Exactly solvable pieces for the spin-2 Heisenberg model on the anisotropic kagome lattice, J = (1, 2/3)

Spins 2 sit on the infinite anisotropic kagome lattice. Its 2D cell has three sites (A, B1, B2), and B1(0,1) is B1 shifted by (0,1) cells. Each cell's six bonds form two symmetry classes:
class 1, J₁ = 1: A–B1, A–B1(0,1), A–B2, A–B2(−1,1) (making a connected net)
class 2, J₂ = 2/3: B1–B2, B1–B2(−1,0) (making chains)
H = Σ J Sᵢ·Sⱼ counts each bond once, with ħ = 1. Bound the ground-state energy per site, e.

Decimal bounds are rounded outwards (lower ones down, upper ones up). Gaps and percentages come from the printed numbers.

Let cₖ be the mean of ⟨S·S⟩ over class k. The classes have 4/3 and 2/3 bonds per site, so e = (4/3)c₁ + (4/9)c₂. An operator inequality on a small piece, averaged over its symmetry copies, constrains c₁ and c₂ in any state. Minimizing e under such constraints gives a lower bound. A piece's sites are numbered as listed, and a sum of spins shares its letter with its quantum number.

Single bonds allow −6 ≤ c₁, c₂ ≤ 4, so e ≥ −32/3, with the optimum c = (−6, −6).

Stars.
(a) On the four-arm star {A, B1, B2, B1(0,1), B2(−1,1)}, K = S₂+S₃+S₄+S₅ and T = S₁+K give S₁·K = (1/2)T(T+1) − (1/2)K(K+1) − 3, with minimum −18 at (K, T) = (8, 6) (next −16 at (7, 5), then −14 at (6, 4)). Its four bonds of class 1 give 4c₁ ≥ −18, which the last optimum's −24 violates.
(b) The four-arm star {B1, A, B2, A(0,−1), B2(−1,0)} has the levels of (a). Its bonds 1–2, 1–4 (class 1) and 1–3, 1–5 (class 2) give 2c₁ + 2c₂ ≥ −18, which the last optimum's −24 violates.
By (a) and (b), e = (2/9)(4c₁) + (2/9)(2c₁ + 2c₂) ≥ −4 − 4 = −8, now at c = (−9/2, −9/2).

Simplices.
(c) On the triangle {A, B1, B2}, T = S₁+S₂+S₃ gives S₁·S₂ + S₁·S₃ + S₂·S₃ = (1/2)T(T+1) − 9, with minimum −9 at T = 0 (next −8 at 1, then −6 at 2). Its bonds 1–2, 1–3 (class 1) and 2–3 (class 2) give 2c₁ + c₂ ≥ −9, which the last optimum's −27/2 violates.
By (a) and (c), e = (1/9)(4c₁) + (4/9)(2c₁ + c₂) ≥ −2 − 4 = −6, now at c = (−9/2, 0).

Pieces with weighted inner bonds.
(d) On the bow tie {A, B1, B2, B1(0,1), B2(−1,1)}, K = S₂+S₃, L = S₄+S₅, M = K+L and T = S₁+M give 3S₁·M + 2S₄·S₅ + 2S₂·S₃ = (3/2)T(T+1) − (3/2)M(M+1) + L(L+1) + K(K+1) − 33, with minimum −42 at (K, L, M, T) = (2, 2, 4, 2), (2, 3, 5, 3) and (3, 3, 6, 4) (next −40), up to swapping like groups of sites. Its bonds 1–2, 1–3, 1–4, 1–5 (class 1) and 2–3, 4–5 (class 2), counted with their weights, give 12c₁ + 4c₂ ≥ −42, which the last optimum's −54 violates.
By (d), e = (1/9)(12c₁ + 4c₂) ≥ −14/3, now at c = (−7/2, 0).

Trial states give upper bounds.
Point the spins in a plane, with A at 0°, B1 at 135°, B2 at 225° in every cell. Then c₁ = 4cos 135° and c₂ = 4cos 90°, so e ≤ −3.7712.
Put B1 and B2 down and A up in every cell. Then 4 of 4 and 0 of 2 bonds are antiparallel, so c = (−4, 4) and e ≤ −32/9 < −3.5555.
On each antiparallel bond, with i up and j down, now apply exp(−2iθ SˣᵢSʸⱼ), and write s = sin θ, u = cos θ. These gates commute, and a partner of spin S shortens a site's mean spin by u^(2S). Summing 2S over a site's partners gives m = 16 (A) and 8 (B1, B2). With g = uᵐ⁻¹, a gated bond's ⟨S·S⟩ is multiplied by gᵢgⱼ + s(gᵢ + gⱼ), and any other's by u^(2S) for each partner that its ends don't share:
  c₁ = −4u²² − 4su⁷ − 4su¹⁵
  c₂ = 4u⁸
At s = 0.1, c ≈ (−4.3385, 3.8424) and e ≤ −4.0769.
Or isolate the tailed triangle {A, B1(0,1), B1, B2} and the bond {A(0,1), B2(0,1)}, repeated by (1,0) and (1,−2). Rotation-averaged ground states make all other bonds vanish. On {A, B1(0,1), B1, B2}, K = S₃+S₄, L = S₂+K and T = S₁+L give S₁·L + (2/3)S₃·S₄ = (1/2)T(T+1) − (1/2)L(L+1) + (1/3)K(K+1) − 7, with minimum −12 at (K, L, T) = (2, 4, 2) and (3, 5, 3). So e ≤ (−12 − 6)/6 = −3.

Each row keeps the pieces above it, except in the last column. Gaps run from the exact fractions above to the −4.0769 of the gated state, relative to its magnitude.
pieces added | inequalities kept for these pieces (the strongest for each left side) | e ≥ | gap | e ≥ from these and single bonds
single bonds | 4 | −10.6667 | 162% | −10.6667
stars | 5 | −8.0000 | 96% | −8.0000
simplices | 1 | −6.0000 | 47% | −6.6667
pieces with weighted inner bonds | 31 | −4.6667 | 14% | −4.6667
The last column also rests on:
  for simplices, e = (4/9)c₁ + (4/9)(2c₁ + c₂) ≥ −8/3 − 4 = −20/3
Of the inequalities kept in all rows together, 33 aren't printed above, as no bound in the table needs them.

So −4.6667 ≤ e ≤ −4.0769. With e ≤ −4.0769, the inequalities above force −4.500 ≤ c₁ ≤ −1.057.

Varying J₂ alone also uses:
  5c₁ + 6c₂ ≥ −36, from weights 3 (1–2, 1–3, 1–4) and 2 (3–4) on the tailed triangle {B1, B2(−1,0), A, B2}
  8c₁ + 2c₂ ≥ −28, from weights 2 (1–2, 1–3, 1–4, 1–5) and 1 (2–3, 4–5) on the bow tie {A, B1, B2, B1(0,1), B2(−1,1)}
  10c₁ + 6c₂ ≥ −42, from weights 3 (1–2, 1–3, 1–4, 1–5) and 2 (2–3, 4–5) on the bow tie {B1, A, B2, A(0,−1), B2(−1,0)}
The bound is then a broken line:
J₂ | optimal c | e ≥
0 to 1/2 | (−9/2, 4) | −6 + (8/3)J₂
1/2 to 2/3 | (−7/2, 0) | −14/3
2/3 to 6/5 | (−21/8, −21/8) | −7/2 − (7/4)J₂
6/5 to 2 | (−6/5, −5) | −8/5 − (10/3)J₂